3 bosons with linear attraction and Coulomb repulsion in 2D

In the 2D continuum (ħ = 1), 3 bosons have H = Σ pᵢ²/2 + Σ (1/(4rᵢⱼ) + rᵢⱼ), with 3 pairs. Bound the lowest energy E at zero total momentum.

Final and intermediate bounds are rounded outwards (lower ones down, upper ones up), with their coefficients rounded in the safe direction. Gaps come from the printed numbers.

1. Hall and Post's identity. At zero total momentum Σ pᵢ² = Σ (pᵢ − pⱼ)²/3, so H is 2/3 of a sum over pairs of h = −∇² + 3/(8r) + 3r/2.

2. A Coulomb envelope. Positive powers of r are convex in 1/r, so they lie above their tangents, and −∇² − g/r ≥ −g²/(2ℓ + 1)² at angular momentum ℓ.
Touching at r = 0.8, h ≥ −∇² + 2.4 − 0.585/r ≥ 2.4 − 0.585²/1 ≥ 2.0577.
So E ≥ 2·2.0577 ≥ 4.115.

3. Local energies. If φu > 0 and Q = r(h − ε)(φu)/φ ≥ 0, then h ≥ ε at that angular momentum, by Barta's inequality. The polynomial u is the series solution of Q = 0, cut off and rounded down.
ε = 2.3, φ = exp(−r): Q = −ru″ − (1 − 2r)u′ + (1.375 − 3.3r + 1.5r²)u.
Then u = 1 + 1.3r gives Q ≥ 0.075 + 1.08r − 2.79r² + 1.95r³ ≥ 0, as 2.79² ≤ 4·1.08·1.95.
ε = 2.64, φ = exp(−1.6r): Q = −ru″ − (1 − 3.2r)u′ + (1.975 − 5.2r + 1.5r²)u.
Then u = 1 + 1.97r + 1.24r² gives Q ≥ 0.005 + 0.03475r + 1.641r² − 3.493r³ + 1.86r⁴ ≥ 0, as 3.493² ≤ 4·1.641·1.86.
ε = 2.74, φ = exp(−2.1r): Q = −ru″ − (1 − 4.2r)u′ + (2.475 − 7.15r + 1.5r²)u.
Then u = 1 + 2.475r + 2.342r² + 1.030r³ gives Q ≥ 0.002625r + 0.003r² + 2.4944r³ − 3.8515r⁴ + 1.545r⁵ ≥ 0, as 3.8515² ≤ 4·2.4944·1.545.
ε = 2.78, φ = exp(−2.4r): Q = −ru″ − (1 − 4.8r)u′ + (2.775 − 8.54r + 1.5r²)u.
Then u = 1 + 2.775r + 3.120r² + 1.823r³ + 0.5517r⁴ gives Q ≥ 0.000625r + 0.0045r² + 0.000525r³ + 1.2351r⁴ − 1.9771r⁵ + 0.82755r⁶ ≥ 0, as 1.9771² ≤ 4·1.2351·0.82755.
The first polynomial gives E ≥ 2·2.3 = 4.6, and the last E ≥ 2·2.78 = 5.56.

4. A trial state. With all 3 in exp(−r²/2), the relative motion has the oscillator energy 2, half of it kinetic, and Σ⟨1/rᵢⱼ⟩ = 3·√(π/2) ≤ 3.7600 and Σ⟨rᵢⱼ⟩ = 3·√(π/2) ≤ 3.7600.

5. The upper bound. Stretching that state by t gives ⟨H⟩ ≤ 1/t² + 0.94/t + 3.76t. At t = 0.9, E ≤ 5.664.

Result: 5.56 ≤ E ≤ 5.664. Relative to the trial state's kinetic energy, 1/0.9² ≈ 1.23, the gaps are 126% (Coulomb envelope), 86.5% (first polynomial) and 8.5% (last polynomial). The pair's numerical solution, which guided each ε, would give 5.651 (uncertified).

Second case. 3 bosons have H = Σ pᵢ²/2 + Σ (1/(2rᵢⱼ) + rᵢⱼ), with 3 pairs.

1. Hall and Post's identity. At zero total momentum Σ pᵢ² = Σ (pᵢ − pⱼ)²/3, so H is 2/3 of a sum over pairs of h = −∇² + 3/(4r) + 3r/2.

2. A Coulomb envelope.
Touching at r = 0.93, h ≥ −∇² + 2.79 − 0.54735/r ≥ 2.79 − 0.54735²/1 ≥ 2.4904.
So E ≥ 2·2.4904 ≥ 4.980.

3. Local energies.
ε = 2.9, φ = exp(−1.1r): Q = −ru″ − (1 − 2.2r)u′ + (1.85 − 4.11r + 1.5r²)u.
Then u = 1 + 1.85r gives Q ≥ 3.382r − 6.104r² + 2.775r³ ≥ 0, as 6.104² ≤ 4·3.382·2.775.
ε = 3.09, φ = exp(−1.6r): Q = −ru″ − (1 − 3.2r)u′ + (2.35 − 5.65r + 1.5r²)u.
Then u = 1 + 2.35r + 1.84r² gives Q ≥ 0.0325r + 4.322r² − 6.871r³ + 2.76r⁴ ≥ 0, as 6.871² ≤ 4·4.322·2.76.
ε = 3.17, φ = exp(−2r): Q = −ru″ − (1 − 4r)u′ + (2.75 − 7.17r + 1.5r²)u.
Then u = 1 + 2.75r + 2.84r² + 1.36r³ gives Q ≥ 0.0325r + 0.0725r² + 3.822r³ − 5.492r⁴ + 2.04r⁵ ≥ 0, as 5.492² ≤ 4·3.822·2.04.
ε = 3.22, φ = exp(−2.3r): Q = −ru″ − (1 − 4.6r)u′ + (3.05 − 8.51r + 1.5r²)u.
Then u = 1 + 3.05r + 3.70r² + 2.31r³ + 0.750r⁴ gives Q ≥ 0.0225r + 0.0795r² + 0.0115r³ + 1.979r⁴ − 2.918r⁵ + 1.125r⁶ ≥ 0, as 2.918² ≤ 4·1.979·1.125.
The first polynomial gives E ≥ 2·2.9 = 5.8, and the last E ≥ 2·3.22 = 6.44.

4. A trial state. As in the last case.

5. The upper bound. Stretching that state by t gives ⟨H⟩ ≤ 1/t² + 1.88/t + 3.76t. At t = 1, E ≤ 6.64.

Result: 6.44 ≤ E ≤ 6.64. Relative to the trial state's kinetic energy, 1/1² = 1.00, the gaps are 166% (Coulomb envelope), 84.0% (first polynomial) and 20.0% (last polynomial). The pair's numerical solution would give 6.579 (uncertified).

Third case. 3 bosons have H = Σ pᵢ²/2 + Σ (1/rᵢⱼ + rᵢⱼ), with 3 pairs.

1. Hall and Post's identity. At zero total momentum Σ pᵢ² = Σ (pᵢ − pⱼ)²/3, so H is 2/3 of a sum over pairs of h = −∇² + 3/(2r) + 3r/2.

2. A Coulomb envelope.
Touching at r = 1.14, h ≥ −∇² + 3.42 − 0.4494/r ≥ 3.42 − 0.4494²/1 ≥ 3.2180.
So E ≥ 2·3.2180 = 6.436.

3. Local energies.
ε = 3.5, φ = exp(−r): Q = −ru″ − (1 − 2r)u′ + (2.5 − 4.5r + 1.5r²)u.
Then u = 1 + 2.5r gives Q ≥ 6.75r − 9.75r² + 3.75r³ ≥ 0, as 9.75² ≤ 4·6.75·3.75.
ε = 3.79, φ = exp(−1.4r): Q = −ru″ − (1 − 2.8r)u′ + (2.9 − 5.75r + 1.5r²)u.
Then u = 1 + 2.9r + 2.69r² gives Q ≥ 0.02r + 7.69r² − 11.12r³ + 4.035r⁴ ≥ 0, as 11.12² ≤ 4·7.69·4.035.
ε = 3.90, φ = exp(−1.8r): Q = −ru″ − (1 − 3.6r)u′ + (3.3 − 7.14r + 1.5r²)u.
Then u = 1 + 3.3r + 3.90r² + 2.09r³ gives Q ≥ 0.03r + 0.078r² + 6.573r³ − 9.073r⁴ + 3.135r⁵ ≥ 0, as 9.073² ≤ 4·6.573·3.135.
ε = 3.96, φ = exp(−2.2r): Q = −ru″ − (1 − 4.4r)u′ + (3.7 − 8.8r + 1.5r²)u.
Then u = 1 + 3.7r + 5.29r² + 3.89r³ + 1.54r⁴ gives Q ≥ 0.01r + 0.055r² + 0.099r³ + 6.505r⁴ − 7.717r⁵ + 2.31r⁶ ≥ 0, as 7.717² ≤ 4·6.505·2.31.
The first polynomial gives E ≥ 2·3.5 = 7, and the last E ≥ 2·3.96 = 7.92.

4. A trial state. As in the last case.

5. The upper bound. Stretching that state by t gives ⟨H⟩ ≤ 1/t² + 3.76/t + 3.76t. At t = 1.2, E ≤ 8.340.

Result: 7.92 ≤ E ≤ 8.340. Relative to the trial state's kinetic energy, 1/1.2² ≈ 0.694, the gaps are 274% (Coulomb envelope), 193% (first polynomial) and 60.5% (last polynomial). The pair's numerical solution would give 8.091 (uncertified).